Anticommutation bounds for Ising bonds with mixed axes in a field on a tube of 3 stacked squares

With Pauli matrices X, Y, Z on 12 sites, H is the sum of
XᵢXⱼ on i–j = 1–2, 2–6, 8–12, 9–12
ZᵢZⱼ on i–j = 1–4, 1–5, 3–4, 4–8, 5–9, 6–10, 9–10, 10–11
YᵢYⱼ on i–j = 2–3, 3–7, 5–6, 5–8, 6–7, 7–8, 7–11, 11–12
−Zᵢ on every site
Bound its lowest eigenvalue E₀.

Bounds, including those on the stars' eigenvalues, are rounded outwards (lower ones down, upper ones up). Percentages come from the printed bounds.

The 32 terms alone give E₀ ≥ −32×1 = −32. If strings P anticommute in pairs, (Σ cP)² = Σ c². Split H into such groups, and add up their minima:
  X₁X₂ + Y₂Y₃ − Z₂ ≥ −√3
  X₂X₆ + Z₆Z₁₀ + Y₅Y₆ ≥ −√3
  X₈X₁₂ + Y₅Y₈ − Z₈ ≥ −√3
  X₉X₁₂ + Y₁₁Y₁₂ − Z₁₂ ≥ −√3
  Z₃Z₄ + Y₃Y₇ ≥ −√2
  Z₄Z₈ + Y₇Y₈ ≥ −√2
  Z₁₀Z₁₁ + Y₇Y₁₁ ≥ −√2
  Y₆Y₇ − Z₆ ≥ −√2
  the 12 terms left, one by one, ≥ −12
So E₀ ≥ −4×√3 − 12×1 − 4×√2 ≥ −24.586.

Halving some terms between two groups does better:
  0.5X₁X₂ + 0.5Y₂Y₃ − Z₂ ≥ −√1.5
  0.5X₁X₂ − Z₁ ≥ −√1.25
  0.5X₂X₆ + Z₆Z₁₀ + 0.5Y₆Y₇ ≥ −√1.5
  0.5X₂X₆ + 0.5Y₆Y₇ − Z₆ ≥ −√1.5
  0.5X₈X₁₂ + Z₄Z₈ + 0.5Y₅Y₈ ≥ −√1.5
  0.5X₈X₁₂ + Y₇Y₈ − Z₈ ≥ −1.5
  0.5X₉X₁₂ + Z₉Z₁₀ ≥ −√1.25
  0.5X₉X₁₂ + Y₁₁Y₁₂ − Z₁₂ ≥ −1.5
  Z₁Z₅ + 0.5Y₅Y₈ ≥ −√1.25
  Z₃Z₄ + 0.5Y₃Y₇ ≥ −√1.25
  Z₅Z₉ + 0.5Y₅Y₆ ≥ −√1.25
  Z₁₀Z₁₁ + 0.5Y₇Y₁₁ ≥ −√1.25
  0.5Y₂Y₃ − Z₃ ≥ −√1.25
  0.5Y₃Y₇ − Z₇ ≥ −√1.25
  0.5Y₅Y₆ − Z₅ ≥ −√1.25
  0.5Y₇Y₁₁ − Z₁₁ ≥ −√1.25
  the 4 terms left, one by one, ≥ −4
So E₀ ≥ −4×√1.5 − 10×√1.25 − 2×1.5 − 4×1 ≥ −23.080.

Or split H into stars, each with the field on a site and half of each of its bonds. Their lowest eigenvalues are at least −2.062 for {1,9}, −1.501 for {2,12}, −1.803 for {3,11}, −2.5 for {4,10}, −2.237 for {5,7} and −1.871 for {6,8}, so E₀ ≥ −23.948.

From above, take a stabilizer state with Z₁ = Z₂ = Z₃ = Z₆ = Z₇ = Z₈ = Z₉ = Z₁₁ = Z₁₂ = +1 and Z₁Z₄ = Z₁Z₅ = Z₆Z₁₀ = −1. Then Z₃Z₄ = Z₁Z₄·Z₁·Z₃ = −1, Z₄Z₈ = Z₁Z₄·Z₁·Z₈ = −1, Z₅Z₉ = Z₁Z₅·Z₁·Z₉ = −1, Z₉Z₁₀ = Z₆Z₁₀·Z₆·Z₉ = −1, Z₁₀Z₁₁ = Z₆Z₁₀·Z₆·Z₁₁ = −1, Z₄ = Z₁Z₄·Z₁ = −1 (frustrated), Z₅ = Z₁Z₅·Z₁ = −1 (frustrated) and Z₁₀ = Z₆Z₁₀·Z₆ = −1 (frustrated). The other 12 terms average 0, as each anticommutes with one of these (X₁X₂ with Z₁, X₂X₆ with Z₂, X₈X₁₂ with Z₈, X₉X₁₂ with Z₉, Y₂Y₃ with Z₂, Y₃Y₇ with Z₃, Y₅Y₆ with Z₆, Y₅Y₈ with Z₈, …). So E₀ ≤ −17×1 + 3×1 = −14.

A Lanczos vector on 4096 states certifies E₀ ≤ −15.99927. Relative to that upper bound, the groups are 44% off, the stars 50% and the stabilizer state 12%. A moment bound minimizes ⟨H⟩ requiring only ⟨O†O⟩ ≥ 0, for O in the span of 1 and:
  the 36 single Paulis (93 moments after symmetry): E₀ ≥ −20.899, 31% off
  the 32 terms, knowing only which anticommute (Lovász): E₀ ≥ −22.790, 42% off
  the terms, with their true products (226 moments): E₀ ≥ −17.092, 6.8% off
  + all strings on a site or bond (1358 moments, 2 s): E₀ ≥ −16.022, 0.14% off
  + products of touching terms (2053 moments, 4 s): E₀ ≥ −16.0086, 0.058% off

Uncertified means of each type of term:
term | Lovász | last relaxation | a ground state
XX | −0.316 | −0.254 | −0.251
ZZ | −0.879 | −0.855 | −0.858
YY | −0.486 | −0.403 | −0.397
Z | 0.884 | 0.411 | 0.413